Rydberg blockade on a king's graph with vacancies (20 atoms), at detuning Δ = 3

20 atoms sit on a square grid of spacing 1 (dots are empty):
  1  2  3  4  5  6
  7  8  .  9 10 11
 12 13 14  . 15 16
 17 18  .  . 19 20
A radius of 1.6 blockades 46 pairs. No such pair may be doubly excited. In units of half the Rabi frequency, H = −Σ σˣᵢ − Δk on the allowed configurations, where k counts excited atoms and Δ = 3. Bound the lowest energy E₀.

Bounds, including those on Hψ/ψ, ⟨k⟩ and the cliques' levels, are rounded outwards (lower ones down, upper ones up). Widths come from the printed bounds.

Keeping the blockade only inside the cliques {1,2,7,8}, {3,4,9}, {5,6,10,11}, {12,13,17,18}, {14}, {15,16,19,20} enlarges the space, which can only lower the energy. Each clique is then a superatom whose drive grows as √size, with lowest level −(3 + √(9 + 4×4))/2 = −4, −(3 + √(9 + 4×3))/2 > −3.792 and −(3 + √(9 + 4×1))/2 > −3.303, so E₀ ≥ −4×4 − 3.792 − 3.303 = −23.095.

Off-diagonal elements are ≤ 0, so E₀ ≥ min Hψ/ψ for any ψ > 0 (Barta). The N(k) configurations with k excitations leave at most F(k) atoms free to be excited. Take ψ = 1ᵏ. Then Hψ/ψ (last column) is lowest for an excited set that leaves the most free:
k | N | such a set | its free atoms | F | −k − 3k − F ≥
0 | 1 | {} | {1…20} | 20 | −20
1 | 20 | {1} | {3,4,5,6,9…20} | 16 | −20
2 | 144 | {1,3} | {5,6,10…20} | 13 | −21
3 | 461 | {1,3,14} | {5,6,10,11,12,15,16,17,19,20} | 10 | −22
4 | 672 | {1,3,12,14} | {5,6,10,11,15,16,19,20} | 8 | −24
5 | 396 | {1,3,5,12,14} | {15,16,19,20} | 4 | −24
6 | 66 | {1,3,5,12,14,15} | {} | 0 | −24
So this ψ gives E₀ ≥ −24.00. From above, ψ = 2.2ᵏ weights the rows by N×4.84ᵏ, mostly k = 3 (2.2%), k = 4 (15.9%), k = 5 (45.2%) and k = 6 (36.5%). The unrounded weights give ⟨k⟩ ≥ 5.156, so E₀ ≤ −(3 + 2/2.2)⟨k⟩ ≤ −20.15.

Now let ψ be any function of k. Barta gives E₀ ≥ −23.81 if every ratio r(k) = ψ(k+1)/ψ(k) has F(k)r(k) ≤ 23.81 − 3k − k/r(k−1). Rounding each down:
  r(0) = 23.81/20 → 1.19
  r(1) = (23.81 − 3 − 1/1.19)/16 → 1.248
  r(2) = (23.81 − 6 − 2/1.248)/13 → 1.246
  r(3) = (23.81 − 9 − 3/1.246)/10 → 1.24
  r(4) = (23.81 − 12 − 4/1.24)/8 → 1.073
  r(5) = (23.81 − 15 − 5/1.073)/4 → 1.037
and finally 23.81 − 18 − 6/1.037 ≈ 0.024 ≥ 0. This is a tridiagonal eigenproblem with squared off-diagonals (k+1)F(k) = 20, 32, 39, 40, 40, 24. Rayleigh's upper bound replaces F(k) by its mean (k+1)N(k+1)/N(k), giving 20, 2²×144/20 ≈ 28.8, 3²×461/144 ≈ 28.8, 4²×672/461 ≈ 23.3, 5²×396/672 ≈ 14.7, 6²×66/396 ≈ 6.00.

Barta's and Rayleigh's bounds, each optimized separately, with parameters counted after symmetry and widths relative to the 3.5026 that driving provably gains below −18:
  ψ(k), from the two tridiagonal eigenvalues (6 parameters): [−23.8018, −20.2600], 101%
  a factor per excited atom (19 parameters, 0.2 s): [−22.4742, −21.4063], 30%
  × a function of k (24 parameters, 0.3 s): [−22.3262, −21.4082], 26%
  × a factor per free atom (39 parameters, 0.8 s): [−21.6874, −21.4937], 5.5%
  × pair factors at distance 2 in the blockade graph (75 parameters, 2 s): [−21.6533, −21.4949], 4.5%
  eigenvector (all 1760 configurations): [−21.5027, −21.5026]

Eigenvectors also give E₀ ≥ −20.2272 at Δ = 2.75 and −22.8014 at 3.25. By concavity in Δ, the ground state's ⟨k⟩ lies between 4(21.5026 − 20.2272) = 5.1016 and 4(22.8014 − 21.5026) = 5.1952. So a measurement finds one of the 66 maximum independent sets with probability ≥ ⟨k⟩ − 5 ≥ 0.1016 (numerically 0.40).